Effective mass along ∇x from the ground state's density, in a tetragonal lattice with space group P4̄2m

In the infinite continuum, H = −∇² + (∇²√ρ)/√ρ has ground state √ρ, where

ρ = 1 + 0.1 C₁ − 0.25 C₂ + 0.5 C₃
C₁ = cos z
C₂ = cos x + cos y
C₃ = sin x sin y sin z

The coordinates are the phases of the reciprocal basis vectors, in which ∇² = ∂x² + ∂y² + 0.25∂z². For small k along ∇x the lowest band is φ|k|². Bound φ = m/m*, which is also a mean-field condensate's superfluid fraction at this density.

Bounds are rounded outwards (lower ones down, upper ones up). Percentages come from the printed numbers.

For periodic u, the state √ρ exp(iκ(x + u)) has energy κ²J, where J = ⟨ρ|∇(x + u)|²⟩ is a mean over the cell. The best u is exact to order κ², so φ = min J. Subdividing the cell proves 0.36 ≤ ρ ≤ 1.64, so φ ≥ 0.36. By Cauchy–Schwarz, any conserved current also gives a lower bound. A uniform one gives φ ≥ 1/⟨1/ρ⟩ ≥ 0.88, and straight streamlines (Leggett) the mean of each line's harmonic mean, φ ≥ 0.93. At fixed x, ρ averages to 1 − 0.25 cos x, so the best u(x) gives the harmonic mean of that, φ ≤ 0.969.

Any u has a residual r = ∇·ρ∇(x + u), and correcting it would lower J by exactly ⟨r (−∇·ρ∇)⁻¹ r⟩. Replacing ρ there by its extremes puts the minimum between J − R/0.36 and J − R/1.64, where R = ⟨r (−∇²)⁻¹ r⟩. These twelve waves are needed, with −∇²f = tf:

wave | t | mean square
f₁ = sin x | 1 | 1/2
f₂ = cos x sin y sin z | 2.25 | 1/8
f₃ = sin x cos z | 1.25 | 1/4
f₄ = sin y sin z | 1.25 | 1/4
f₅ = sin x cos y | 2 | 1/4
f₆ = cos x sin y sin 2z | 3 | 1/8
f₇ = sin 2x | 4 | 1/2
f₈ = sin 2x cos 2z | 5 | 1/4
f₉ = cos 2x sin y sin z | 5.25 | 1/8
f₁₀ = cos x sin 2y sin z | 5.25 | 1/8
f₁₁ = sin 2x cos 2y | 8 | 1/4
f₁₂ = sin 2x cos 2y cos 2z | 9 | 1/8

∇x·∇C₁ = 0, ∇x·∇C₂ = −f₁ and ∇x·∇C₃ = f₂. So u = 0 has r = 0.25 f₁ + 0.5 f₂ and R = 0.25²×(1/2)/1 + 0.5²×(1/8)/2.25 ≈ 0.04514, giving 0.874 ≤ φ ≤ 0.973, which gains nothing from below. Next vary u in f₁ and f₂.

−∇·(C₁∇f₁) = f₃
−∇·(C₂∇f₁) = f₅ + f₇
−∇·(C₃∇f₁) = −f₉
−∇·(C₁∇f₂) = (5/4) f₆
−∇·(C₂∇f₂) = (5/8) f₄ + (13/8) f₉ + (13/8) f₁₀
−∇·(C₃∇f₂) = (1/4) f₇ − (5/16) f₈ − (1/2) f₁₁ + (9/16) f₁₂

With coefficients c₁ and c₂, J = 1 − 0.25 c₁ − 0.125 c₂ + 0.5 c₁² + 0.28125 c₂². Near its minimum, u = 0.25 f₁ + 0.22 f₂ has J ≈ 0.95486 and
r = 0.005 f₂ − 0.025 f₃ + 0.034375 f₄ + 0.0625 f₅ − 0.0275 f₆ + 0.035 f₇ + 0.034375 f₈ + 0.214375 f₉ + 0.089375 f₁₀ + 0.055 f₁₁ − 0.061875 f₁₂.
Then R ≈ 0.002527 (its largest parts being 43% from f₉, 19% from f₅ and 9.4% from f₄), so 0.9478 ≤ φ ≤ 0.9534. The best u has the symmetry of ∇x·∇ρ, and all such waves up to a cutoff give:

symmetrized waves in u | J ≤ | φ ≥ | φ ≤ | width/(1 − φ) | time
8 with t ≤ 2.25 | 0.9540 | 0.9490 | 0.9529 | 8.1% | 1 ms
23 with t ≤ 5 | 0.9537 | 0.9494 | 0.9528 | 7.1% | 2 ms
55 with t ≤ 9 | 0.95200 | 0.95175 | 0.95195 | 0.42% | 3 ms
123 with t ≤ 15.25 | 0.951910 | 0.951871 | 0.951901 | 0.062% | 11 ms
280 with t ≤ 26 | 0.9518939 | 0.9518916 | 0.9518934 | 0.0037% | 10 ms
454 with t ≤ 36.25 | 0.95189300 | 0.95189266 | 0.95189293 | 0.00056% | 18 ms

So 1.05053832 ≤ m*/m ≤ 1.05053862. Second order in ρ − 1 gives 1 − 0.04514, which is provably too high, by about 6.2% of 1 − φ. Along ∇z, φ lies in [0.9912, 0.9913], so that direction is lighter.

Changing the modulation gives:

ρ | second order | certified φ
1 + 0.05 C₁ − 0.125 C₂ + 0.25 C₃ | 0.9887 | [0.9885, 0.9886]
1 − 0.25 C₂ + 0.5 C₃ | 0.9549 | [0.9521, 0.9522]
1 + 0.1 C₁ + 0.5 C₃ | 0.9861 | [0.9857, 0.9858]
1 + 0.1 C₁ − 0.25 C₂ | 0.9688 | [0.9675, 0.9676]